The vorticity at which a superconducting disc nucleates in a uniform field

The linearized Ginzburg–Landau operator H = (−i∇ − A)² − 16r² acts on the continuum disc r < 1, with ∂ψ/∂r = 0 at r = 1. The field is B = 6, so A_φ = 3r. Which angular factor e^(imφ) has the lowest level E, and what is E?

Bounds are rounded outwards (lower ones down, upper ones up). Gaps come from the printed numbers.

The enclosed flux is Φ = 3r² quanta, and sector m has the potential (m − Φ)²/r² − 16r². Since 0 ≤ Φ ≤ 3, any m < 0 or m > 3 has a higher potential everywhere than the nearer of those two, and can't be lowest. Put x = r² and write the radial function as r^|m| f(x). For f > 0 obeying the boundary conditions, a sector's lowest level lies within the range of Hf/f (Barta). When its numerator and denominator are expanded in x^j(1 − x)^(n − j), with n the larger degree, Hf/f is a weighted mean of the ratios of their coefficients. Numerical solutions suggest separating the sectors at −7.2.

m = 2: Hf = −4x f″ − 12f′ − (12 + 7x)f, with f′(1) = −f(1).
  f = 50 − 19x − 8x² + 3x³, f′ = −19 − 16x + 9x²,
  Hf/f = (−372 + 134x + 49x² + 20x³ − 21x⁴)/(50 − 19x − 8x² + 3x³).
The ratios are −372/50 ≈ −7.44, −1354/181 ≈ −7.48, −1781/235 ≈ −7.58, −968/130 ≈ −7.45, −190/26 ≈ −7.31, all below −7.2.

m = 0: Hf = −4x f″ − 4f′ − 7x f, with f′(1) = 0.
  f = 1, f′ = 0,
  Hf/f = −7x.
The ratios are 0/1 ≈ 0.00, −7/1 ≈ −7.00, all above −7.2.

m = 1: Hf = −4x f″ − 8f′ − (6 + 7x)f, with f′(1) = −½f(1).
  f = 24 + 3x − 8x² + x³, f′ = 3 − 16x + 3x²,
  Hf/f = (−168 + 6x − 21x² + 50x³ − 7x⁴)/(24 + 3x − 8x² + x³).
The ratios are −168/24 ≈ −7.00, −666/99 ≈ −6.73, −1011/145 ≈ −6.97, −646/90 ≈ −7.18, −140/20 ≈ −7.00, all above −7.2.

m = 3: Hf = −4x f″ − 16f′ − (18 + 7x)f, with f′(1) = −(3/2)f(1).
  f = 6 − 5x + x², f′ = −5 + 2x,
  Hf/f = (−28 + 8x + 17x² − 7x³)/(6 − 5x + x²).
The ratios are −28/6 ≈ −4.67, −76/13 ≈ −5.85, −51/9 ≈ −5.67, −10/2 ≈ −5.00, all above −7.2.

So the ground state has m = 2. Polynomials fitted to flatten Hf/f about the numerical energies, checked exactly, for it and for m = 1, which lies about 0.439 higher:
degree | E ≥ | E ≤ | m = 1 level ≥ | ≤ | E's gap/splitting | seconds
3 | −7.447 | −7.431 | −7.07 | −6.92 | 0.036 | 0.01
4 | −7.4431 | −7.4334 | −7.0012 | −6.9966 | 0.022 | 0.02
6 | −7.438269 | −7.438238 | −6.998843 | −6.998827 | 7.1e-5 | 0.02
8 | −7.438253522 | −7.438253470 | −6.998835284 | −6.998835255 | 1.2e-7 | 0.03

The candidate sectors' lowest levels are about −3.739 (m = 0), −6.999 (m = 1), −7.438 (m = 2) and −5.374 (m = 3).

The lowest sector as B is scaled:
factor | m | lower | upper
0.3 | 0 | −8.6186 | −8.6185
0.55 | 1 | −8.3916 | −8.3915
0.85 | 1 | −7.7108 | −7.7107
1 | 2 | −7.4383 | −7.4382
1.1 | 2 | −7.3405 | −7.3404